From DQ towards DQG, one inequality at a time: HMgAsH₂, (6e, 7o)

The model geometry is Cs, with these bond lengths in Å: Mg–As 2.56; Mg–H1 1.72; As–H2, As–H3 1.52. Angles: As–Mg–H1 180°, H2–As–Mg 88°, H2–As–H3 92°. H is the Coulomb Hamiltonian of 6 electrons in the 7 natural orbitals of a ¹A′ CASSCF/def2-SVP solution, with 21 inner orbitals (15 a′, 6 a″) kept full. This finite model is defined by its integrals in double precision, and its lower bounds say nothing about the continuum.

Orbitals (Cs labels; main atomic weights; outer means beyond the valence shells):
1 (a′): σ(Mg–As); As 4p 60%, H2/H3 1s 14%
2 (a′): σ(Mg–As, Mg–H1); As 4p 59%, Mg 3s 16%
3 (a′): σ(Mg–H1); H1 1s 64%, As 4p 17%
4 (a′): σ*(Mg–As, Mg–H1); Mg 3s 47%, H1 1s 22%, non-valence 10%
5 (a′): σ*(Mg–H1); Mg 3p 46%, H 1s 15%, non-valence 25%
6 (a′), 7 (a″): outer

The determinant Φ with occupations |2220000⟩ lies at −2435.1959 hartree. E is H's lowest singlet eigenvalue, in millihartree (mEh) from there, and −E will be called the correlation energy. Starting from the DQ lower bound, how much does each short violated inequality of type G buy?

Energy bounds are rounded outwards (lower ones down, upper ones up). The gaps and percentages that follow come from the printed numbers.

⟨H⟩ is linear in the one- and two-electron density matrices (the moments), so its minimum under conditions that every state obeys is a lower bound, here certified in interval arithmetic. The minimizing moments are called the optimum. With annihilators a, occupations n = a†a and their total N, ⟨B†B⟩ ≥ 0 for any linear combination B of monomials aa (D), a†a† (Q) or a†a (G). The moments are spin-invariant, and obey the sum rules ⟨X(N − 6)⟩ = ⟨XS_z⟩ = 0 for X = 1 or a†a.

Full CI (280 ¹A′ functions) gives a state Ψ with the leading weights |2220000⟩ 0.961, |2202000⟩ 0.0086, |2111100⟩ 0.0043, |2201100⟩ 0.0028, |1120110⟩ 0.0026, |2020020⟩ 0.0024 and occupations 1.988, 1.971, 1.962, 0.036, 0.022, 0.016, 0.006. Ψ proves E ≤ −43.528 and is numerically exact, so a lower bound's gap to that is its own slack. DQ gives E ≥ −99.6, a gap of 129% of the correlation energy, and DQG gives E ≥ −44.495 (2.2%, in 0.2 s). Each step below finds a few monomials that expose a violation in the last optimum, imposes the condition on all their combinations (a small block of its matrix), and minimizes again. Progress is given as a share of the way from DQ to DQG. Moments are uncertified, and those of the DQ optimum include the occupations 1.934, 1.937, 1.949, 0.056, 0.054, 0.063, 0.007.

Step 1. The optimum violates G on orbitals 1 [σ(Mg–As)] and 2 [σ(Mg–As, Mg–H1)]. Take B₁ = a†₁↑a₂↑ and B₂ = a†₂↓a₁↓.
rounded mean of | Ψ | DQ
B₁†B₁ = (1−n₁↑)n₂↑ = n₂↑ − n₁↑n₂↑ | 0.004 | 0.003
B₂†B₂ = n₁↓(1−n₂↓) = n₁↓ − n₁↓n₂↓ | 0.013 | 0.001
B₁†B₂ = a†₂↑a₁↑a†₂↓a₁↓ = a†₂↑a†₂↓a₁↓a₁↑ | 0.005 | 0.036
In the last column the cross term's size exceeds the Cauchy–Schwarz limit √(0.003×0.001) = 0.002. For B = B₁ − B₂, ⟨B†B⟩ = 0.003 + 0.001 − 2×0.036 = −0.068, against 0.007 in Ψ. Then E ≥ −95.6, up by 4.0, and 7.3% of the way.

Step 2. The optimum violates G on orbitals 4 [σ*(Mg–As, Mg–H1)], 5 [σ*(Mg–H1)] and 6 [outer]. Take B₁ = a†₄↑a₅↓ and B₂ = a†₆↑a₆↓.
rounded mean of | Ψ | after step 1
B₁†B₁ = (1−n₄↑)n₅↓ = n₅↓ − n₄↑n₅↓ | 0.006 | 0.001
B₂†B₂ = (1−n₆↑)n₆↓ = n₆↓ − n₆↑n₆↓ | 0.003 | −0.001
B₁†B₂ = a†₅↓a₄↑a†₆↑a₆↓ = a†₅↓a†₆↑a₆↓a₄↑ | 0.001 | 0.013
The last column's −0.001 for B₂ is already impossible, and the cross term makes it worse. For B = B₁ − B₂, ⟨B†B⟩ = 0.001 − 0.001 − 2×0.013 = −0.026, against 0.007 in Ψ. Then E ≥ −94.9, up by 0.7, and 8.5% of the way.

Step 3. The optimum violates G on orbitals 5 [σ*(Mg–H1)] and 6 [outer]. Take B₁ = a†₅↑a₆↑ and B₂ = a†₆↓a₅↓.
rounded mean of | Ψ | after step 2
B₁†B₁ = (1−n₅↑)n₆↑ = n₆↑ − n₅↑n₆↑ | 0.007 | 0.005
B₂†B₂ = n₅↓(1−n₆↓) = n₅↓ − n₅↓n₆↓ | 0.010 | 0.004
B₁†B₂ = a†₆↑a₅↑a†₆↓a₅↓ = a†₆↑a†₆↓a₅↓a₅↑ | 0.004 | 0.021
In the last column the cross term's size exceeds the Cauchy–Schwarz limit √(0.005×0.004) = 0.004. For B = B₁ − B₂, ⟨B†B⟩ = 0.005 + 0.004 − 2×0.021 = −0.033, against 0.009 in Ψ. Then E ≥ −94.1, up by 0.8, and 10% of the way.

Step 4. The optimum violates G on orbital 2 [σ(Mg–As, Mg–H1)]. For B = a†₂↑a₂↓, B†B = (1−n₂↑)n₂↓ = n₂↓ − n₂↑n₂↓ has the mean 0.006 in Ψ, but −0.011 in that optimum. Then E ≥ −93.5, up by 0.6, and 11% of the way.

Step 5. The optimum violates G on orbitals 2 [σ(Mg–As, Mg–H1)] and 3 [σ(Mg–H1)]. Take B₁ = a†₃↑a₂↓ and B₂ = a†₂↑a₂↓.
rounded mean of | Ψ | after step 4
B₁†B₁ = n₂↓(1−n₃↑) = n₂↓ − n₂↓n₃↑ | 0.016 | 0.004
B₂†B₂ = (1−n₂↑)n₂↓ = n₂↓ − n₂↑n₂↓ | 0.006 | 0.000
B₁†B₂ = −n₂↓a†₂↑a₃↑ | 0.003 | 0.013
In the last column B₂ has a mean square of about zero, which by Cauchy–Schwarz leaves no room for such a cross term. For B = B₁ − B₂, ⟨B†B⟩ = 0.004 + 0.000 − 2×0.013 = −0.022, against 0.016 in Ψ. Then E ≥ −92.2, up by 1.3, and 13% of the way.

Step 6. The optimum violates G on orbitals 4 [σ*(Mg–As, Mg–H1)] and 5 [σ*(Mg–H1)]. Take B₁ = a†₄↑a₅↓ and B₂ = a†₅↑a₅↓.
rounded mean of | Ψ | after step 5
B₁†B₁ = (1−n₄↑)n₅↓ = n₅↓ − n₄↑n₅↓ | 0.006 | 0.005
B₂†B₂ = (1−n₅↑)n₅↓ = n₅↓ − n₅↑n₅↓ | 0.007 | −0.001
B₁†B₂ = −n₅↓a†₅↑a₄↑ | −0.001 | −0.010
The last column's −0.001 for B₂ is already impossible, and the cross term makes it worse. For B = B₁ + B₂, ⟨B†B⟩ = 0.005 − 0.001 − 2×0.010 = −0.016, against 0.011 in Ψ. Then E ≥ −91.8, up by 0.4, and 14% of the way.

Step 7. The optimum violates G on orbitals 4 [σ*(Mg–As, Mg–H1)], 5 [σ*(Mg–H1)] and 6 [outer]. Take B₁ = a†₆↓a₄↓, B₂ = a†₄↑a₆↑ and B₃ = a†₅↑a₆↑.
rounded mean of | Ψ | after step 6
B₁†B₁ = n₄↓(1−n₆↓) = n₄↓ − n₄↓n₆↓ | 0.017 | 0.015
B₂†B₂ = (1−n₄↑)n₆↑ = n₆↑ − n₄↑n₆↑ | 0.007 | 0.014
B₃†B₃ = (1−n₅↑)n₆↑ = n₆↑ − n₅↑n₆↑ | 0.007 | 0.011
B₁†B₂ = a†₄↓a₆↓a†₄↑a₆↑ = a†₄↑a†₄↓a₆↓a₆↑ | 0.003 | 0.015
B₁†B₃ = a†₄↓a₆↓a†₅↑a₆↑ = −a†₄↓a†₅↑a₆↓a₆↑ | 0.003 | 0.012
B₂†B₃ = −n₆↑a†₅↑a₄↑ | −0.001 | −0.010
For B = B₁ − B₂ − B₃, the last column gives ⟨B†B⟩ = 0.015 + 0.014 + 0.011 − 2×0.015 − 2×0.012 − 2×0.010 = −0.034, against 0.017 in Ψ. Then E ≥ −91.1, up by 0.7, and 15% of the way.

Step 8. The optimum violates G on orbitals 1 [σ(Mg–As)], 2 [σ(Mg–As, Mg–H1)], 3 [σ(Mg–H1)], 4 [σ*(Mg–As, Mg–H1)], 5 [σ*(Mg–H1)] and 6 [outer]. Take B₁ = a†₄↑a₂↑, B₂ = a†₁↑a₆↑ and B₃ = a†₃↑a₅↑.
rounded mean of | Ψ | after step 7
B₁†B₁ = n₂↑(1−n₄↑) = n₂↑ − n₂↑n₄↑ | 0.973 | 0.956
B₂†B₂ = (1−n₁↑)n₆↑ = n₆↑ − n₁↑n₆↑ | 0.003 | 0.029
B₃†B₃ = (1−n₃↑)n₅↑ = n₅↑ − n₃↑n₅↑ | 0.004 | 0.021
B₁†B₂ = a†₂↑a₄↑a†₁↑a₆↑ = −a†₁↑a†₂↑a₆↑a₄↑ | −0.026 | −0.113
B₁†B₃ = a†₂↑a₄↑a†₃↑a₅↑ = a†₂↑a†₃↑a₅↑a₄↑ | 0.005 | 0.123
B₂†B₃ = a†₆↑a₁↑a†₃↑a₅↑ = −a†₃↑a†₆↑a₅↑a₁↑ | −0.001 | 0.006
For B = B₁ + 3B₂ − 4B₃, the last column gives ⟨B†B⟩ = 0.956 + 9×0.029 + 16×0.021 − 6×0.113 − 8×0.123 − 24×0.006 = −0.253, against 0.892 in Ψ. Then E ≥ −90.9, up by 0.2, and 16% of the way.

Step 9. The optimum violates G on orbitals 4 [σ*(Mg–As, Mg–H1)] and 5 [σ*(Mg–H1)]. Take B₁ = a†₅↑a₄↓ and B₂ = a†₄↑a₅↓.
rounded mean of | Ψ | after step 8
B₁†B₁ = n₄↓(1−n₅↑) = n₄↓ − n₄↓n₅↑ | 0.013 | 0.011
B₂†B₂ = (1−n₄↑)n₅↓ = n₅↓ − n₄↑n₅↓ | 0.006 | 0.006
B₁†B₂ = a†₄↓a₅↑a†₄↑a₅↓ = −a†₄↑a†₄↓a₅↓a₅↑ | −0.005 | −0.014
In the last column the cross term's size exceeds the Cauchy–Schwarz limit √(0.011×0.006) = 0.008. For B = B₁ + B₂, ⟨B†B⟩ = 0.011 + 0.006 − 2×0.014 = −0.011, against 0.009 in Ψ. Then E ≥ −90.8, up by 0.1, and 16% of the way.

Step 10. The optimum violates G on orbital 7 [outer]. For B = a†₇↑a₇↓, B†B = (1−n₇↑)n₇↓ = n₇↓ − n₇↑n₇↓ has the rounded mean 0.000 in Ψ, but −0.004 in that optimum. Then E ≥ −90.5, up by 0.3, and 17% of the way.

Some later steps, taken in the same way:
step | type | the block's lowest eigenvalue | E ≥ | of the way | gap over −E
15 | G | −0.0058 | −88.5 | 20% | 103%
20 | G | −0.0024 | −87.6 | 22% | 101%
30 | G | −0.00051 | −87.3 | 22% | 101%
38 | G | −0.000002 | −87.3 | 22% | 101%

At step 10, withdrawing the block of step 1, 2, 3, 4, 5, 6, 7, 8, 9 or 10 would cost 0.7, 0.6, 0.8, under 0.1, 0.5, 0.5, 0.8, 0.1, 0.2 or 0.3 mEh. After step 38 the search finds nothing more to add. After step 38, the whole matrix still has an eigenvalue of −0.29 in G.